Charge transfer with four strictly correlated electrons on 7 sites of a square lattice

A finite lattice model has four electrons, at most one per site. The sites are A (0,0), B (1,0), C (0,1), D (1,1), E (0,2), F (1,2), G (2,2):

  A B
  C D
  E F G

The Coulomb pair energy 60/r is rounded to w = 60, 42, 30, 27, 21 at squared distances r² = 1, 2, 4, 5, 8. For 0 ≤ x ≤ 0.7 the mean occupations are ρ = A 0.3, B 0.3 + x, C 0.4, D 0.6, E 0.5, F 0.9, G 1 − x. A plan is a mixture of configurations (lists of occupied sites) with these means, and V(x) is the least mean repulsion of any plan.

The pair energies are
   B  C  D  E  F  G
A 60 60 42 30 27 21
B    42 60 27 30 27
C       60 60 42 27
D          42 60 42
E             60 30
F                60

Lower bounds. For a potential u on the sites, let c be the least of repulsion minus summed u over the 35 configurations. Averaging over a plan gives V(x) ≥ c + Σ u_i ρ_i(x), a line of slope u_B − u_G. Each u below is optimal at the stated x, and a configuration that attains c is in brackets.
1. At x = 0, u = (0, 3, 39, 66, 42, 87, 33) has c = 261 − 195 = 66 (ADEF) and Σuρ = 188.4 − 30x, so V ≥ 254.4 − 30x.
2. At x = 0.7, u = (21, 42, 36, 66, 21, 51, 0) has c = 279 − 180 = 99 (ABDF) and Σuρ = 129.3 + 42x, so V ≥ 228.3 + 42x.
3. Lines 1 and 2 cross at x ≈ 0.36, where u = (0, 18, 36, 78, 42, 87, 33) has c = 261 − 207 = 54 (ADEF) and Σuρ = 198.9 − 15x, so V ≥ 252.9 − 15x.
4. Lines 2 and 3 cross at x ≈ 0.43, where u = (9, 27, 12, 54, 9, 54, 0) has c = 279 − 144 = 135 (ABDF) and Σuρ = 101.1 + 27x, so V ≥ 236.1 + 27x.
5. Lines 2 and 4 cross at x = 0.52, where u = (21, 39, 36, 66, 21, 54, 0) has c = 279 − 180 = 99 (ABDF) and Σuρ = 131.1 + 39x, so V ≥ 230.1 + 39x.

Upper bounds. At both ends, and wherever the highest line changes, a plan attains it:
x = 0: 0.3 BCFG + 0.3 DEFG + 0.1 ADEG + 0.1 ADFG + 0.1 AEFG + 0.1 CDFG costs 0.3·228 + 0.3·294 + 0.1·207 + 0.1·252 + 0.1·228 + 0.1·291 = 254.4.
Lines 1 and 3, x = 1.5/15 = 0.1: 0.4 BCFG + 0.3 DEFG + 0.1 ADEF + 0.1 ADEG + 0.1 ADFG costs 0.4·228 + 0.3·294 + 0.1·261 + 0.1·207 + 0.1·252 = 251.4.
Lines 3 and 4, x = 16.8/42 = 0.4: 0.4 BCFG + 0.3 BDEF + 0.1 ADEF + 0.1 ADEG + 0.1 ADFG costs 0.4·228 + 0.3·279 + 0.1·261 + 0.1·207 + 0.1·252 = 246.9.
Lines 4 and 5, x = 6/12 = 0.5: 0.4 BCFG + 0.3 BDEF + 0.1 ABDF + 0.1 ADEF + 0.1 ADEG costs 0.4·228 + 0.3·279 + 0.1·279 + 0.1·261 + 0.1·207 = 249.6.
Lines 5 and 2, x = 1.8/3 = 0.6: 0.3 BCFG + 0.3 BDEF + 0.1 ABDF + 0.1 ABEF + 0.1 ADEG + 0.1 BCDF costs 0.3·228 + 0.3·279 + 0.1·279 + 0.1·234 + 0.1·207 + 0.1·294 = 253.5.
x = 0.7: 0.2 ABEF + 0.2 BCDF + 0.2 BCFG + 0.2 BDEF + 0.1 ABDF + 0.1 BDEG costs 0.2·234 + 0.2·294 + 0.2·228 + 0.2·279 + 0.1·279 + 0.1·228 = 257.7.
Mixing neighbouring plans attains it in between, so V is exact throughout. Its greatest sag below its end-to-end chord is 9.39, and relative to that the largest gap was 42% with 2 lines, 14% with 3 and 2.6% with 4.

At a kink two potentials are optimal, so their difference stops a combination of counts n from fluctuating:
x | slope | in every optimal plan
0.1 | −30 → −15 | 5n(B) + 4n(D) − n(C) = 4, and also n(BD) = 1
0.4 | −15 → 27 | 14n(AB) + 3n(CD) = 17
0.5 | 27 → 39 | n(C) − n(FG) = −1
0.6 | 39 → 42 | n(B) − n(F) = 0
For any bias b between −15 and 27, V(x) − bx is least at x = 0.4.